Testing second-order perturbation theory for a cosine potential between two walls

(a) A particle on 0 < θ < π, with ψ = 0 at both ends, has H = −d²/dθ² + V with V = −2 cos θ + 4 cos 3θ (ħ²/2m = 1). E₀ is its lowest energy. Let C be the energy through second order in P = V. First order is too high and the second-order term is negative, which suggests E₀ ≥ C. Prove or refute this.
(b) As in (a), with V = −2 cos θ + 6 cos 3θ.

Bounds are rounded outwards (lower ones down, upper ones up), and in the proof C is rounded towards E₀. Gaps and percentages come from the rounded numbers as printed.

(a) Writing ψ = f(θ) sin θ turns H into −∇² + V on f, where ∇²f = f″ + 2f′ cot θ, with weight sin²θ, and V gains the constant 1. With c = cos θ ∈ [−1, 1] and the constant 1 included, V = 16c³ − 14c + 1.

Without P = 16c³ − 14c the state is φ = 1, at energy 1. Averaging over the normalized measure, ⟨cⁿ⁺²⟩/⟨cⁿ⟩ = (n + 1)/(n + 4) and odd moments vanish, so ⟨c²⟩ = 1/4, ⟨c⁴⟩ = 1/8 and ⟨c⁶⟩ = 5/64. Then the first order is ⟨16c³ − 14c⟩ = 0. The correction gφ solves −∇²g = 14c − 16c³, and matching powers gives g = 38c/15 − 16c³/15. The second order is
  ⟨gP⟩ = ⟨−256c⁶/15 + 832c⁴/15 − 532c²/15⟩ = −4/3 + 104/15 − 133/15 = −49/15
so C = 1 − 49/15 = −34/15 < −2.26.

For real W(θ), integrating ‖f′ + Wf‖² by parts gives H = A†A + U, with A = d/dθ + W and U = V + div W − W², where div W = W′ + 2W cot θ. As A†A ≥ 0, E₀ ≥ inf U, and a number lies under U if the difference can be written with no negative term. With W = (bc² + a) sin θ, U = b²c⁶ + (2ab − b²)c⁴ + (5b + 16)c³ + (a² − 2ab)c² + (3a − 2b − 14)c + 1 − a², and inf U is largest near a = 1.35 and b = −2.68. For W = (5/4 − 5c²/2) sin θ,
  div W = 35c/4 − 25c³/2 and W² = −25c⁶/4 + 25c⁴/2 − 125c²/16 + 25/16
  U = 25c⁶/4 − 25c⁴/2 + 7c³/2 + 125c²/16 − 21c/4 − 9/16
  U + 8/5 = (c − 2/5)²[(25/4)(c² + 2c/5 − 7/8)² + (7/16)(c − 3/5)² + 3007/6400] + (343/2000 − 17c/125) ≥ 0
so E₀ ≥ −8/5 = −1.6. That exceeds C, so the claim is true here.

Upper bound. The mean energy of any trial state is at least E₀. Take f = 1 + c, so that f′ = −sin θ. Averaging over the normalized measure, ⟨cⁿ⁺²⟩/⟨cⁿ⟩ = (n + 1)/(n + 4) and odd moments vanish, so ⟨c²⟩ = 1/4 and ⟨c⁴⟩ = 1/8. Then
  norm = ⟨c² + 2c + 1⟩ = 1/4 + 1 = 5/4
  kinetic = ⟨−c² + 1⟩ = −1/4 + 1 = 3/4
  potential = ⟨16c⁵ + 32c⁴ + 2c³ − 27c² − 12c + 1⟩ = 4 − 27/4 + 1 = −7/4
and E₀ ≤ (3/4 − 7/4)/(5/4) = −4/5 = −0.8.

So −1.60 ≤ E₀ ≤ −0.80, a gap of 20% of the zero-point energy (3.95). Numerically (uncertified) E₀ ≈ −1.094. On the same scale the lower bound misses it by 13%, and the upper by 7.4%. C ≈ −2.267 lies below the numerical E₀ by 30% of that scale.

(b) With c = cos θ ∈ [−1, 1] and the constant 1 included, V = 24c³ − 20c + 1.

Without P = 24c³ − 20c the state is φ = 1, at energy 1. Averaging over the normalized measure, ⟨cⁿ⁺²⟩/⟨cⁿ⟩ = (n + 1)/(n + 4) and odd moments vanish, so ⟨c²⟩ = 1/4, ⟨c⁴⟩ = 1/8 and ⟨c⁶⟩ = 5/64. Then the first order is ⟨24c³ − 20c⟩ = 0. The correction gφ solves −∇²g = 20c − 24c³, and matching powers gives g = 52c/15 − 8c³/5. The second order is
  ⟨gP⟩ = ⟨−192c⁶/5 + 576c⁴/5 − 208c²/3⟩ = −3 + 72/5 − 52/3 = −89/15
so C = 1 − 89/15 = −74/15 < −4.93.

With W = (bc² + a) sin θ, U = b²c⁶ + (2ab − b²)c⁴ + (5b + 24)c³ + (a² − 2ab)c² + (3a − 2b − 20)c + 1 − a², and inf U is largest near a = 1.62 and b = −3.76. For W = (3/2 − 7c²/2) sin θ,
  div W = 23c/2 − 35c³/2 and W² = −49c⁶/4 + 91c⁴/4 − 51c²/4 + 9/4
  U = 49c⁶/4 − 91c⁴/4 + 13c³/2 + 51c²/4 − 17c/2 − 5/4
  U + 2877/1024 = (c − 3/4)²[(49/4)(c² + 3c/4 − 3/8)² + (7/32)(c − 1/7)² + 423/896] + (1321/1024)(c − 1/2)² ≥ 0
so E₀ ≥ −2877/1024 > −2.81. That exceeds C, so the claim is true here.

Upper bound. Take f = 1 + c, so that f′ = −sin θ. Averaging over the normalized measure, ⟨cⁿ⁺²⟩/⟨cⁿ⟩ = (n + 1)/(n + 4) and odd moments vanish, so ⟨c²⟩ = 1/4 and ⟨c⁴⟩ = 1/8. Then
  norm = ⟨c² + 2c + 1⟩ = 1/4 + 1 = 5/4
  kinetic = ⟨−c² + 1⟩ = −1/4 + 1 = 3/4
  potential = ⟨24c⁵ + 48c⁴ + 4c³ − 39c² − 18c + 1⟩ = 6 − 39/4 + 1 = −11/4
and E₀ ≤ (3/4 − 11/4)/(5/4) = −8/5 = −1.6.

So −2.81 ≤ E₀ ≤ −1.60, a gap of 25% of the zero-point energy (4.78). Numerically (uncertified) E₀ ≈ −2.252. On the same scale the lower bound misses it by 12%, and the upper by 14%. C ≈ −4.933 lies below the numerical E₀ by 56% of that scale.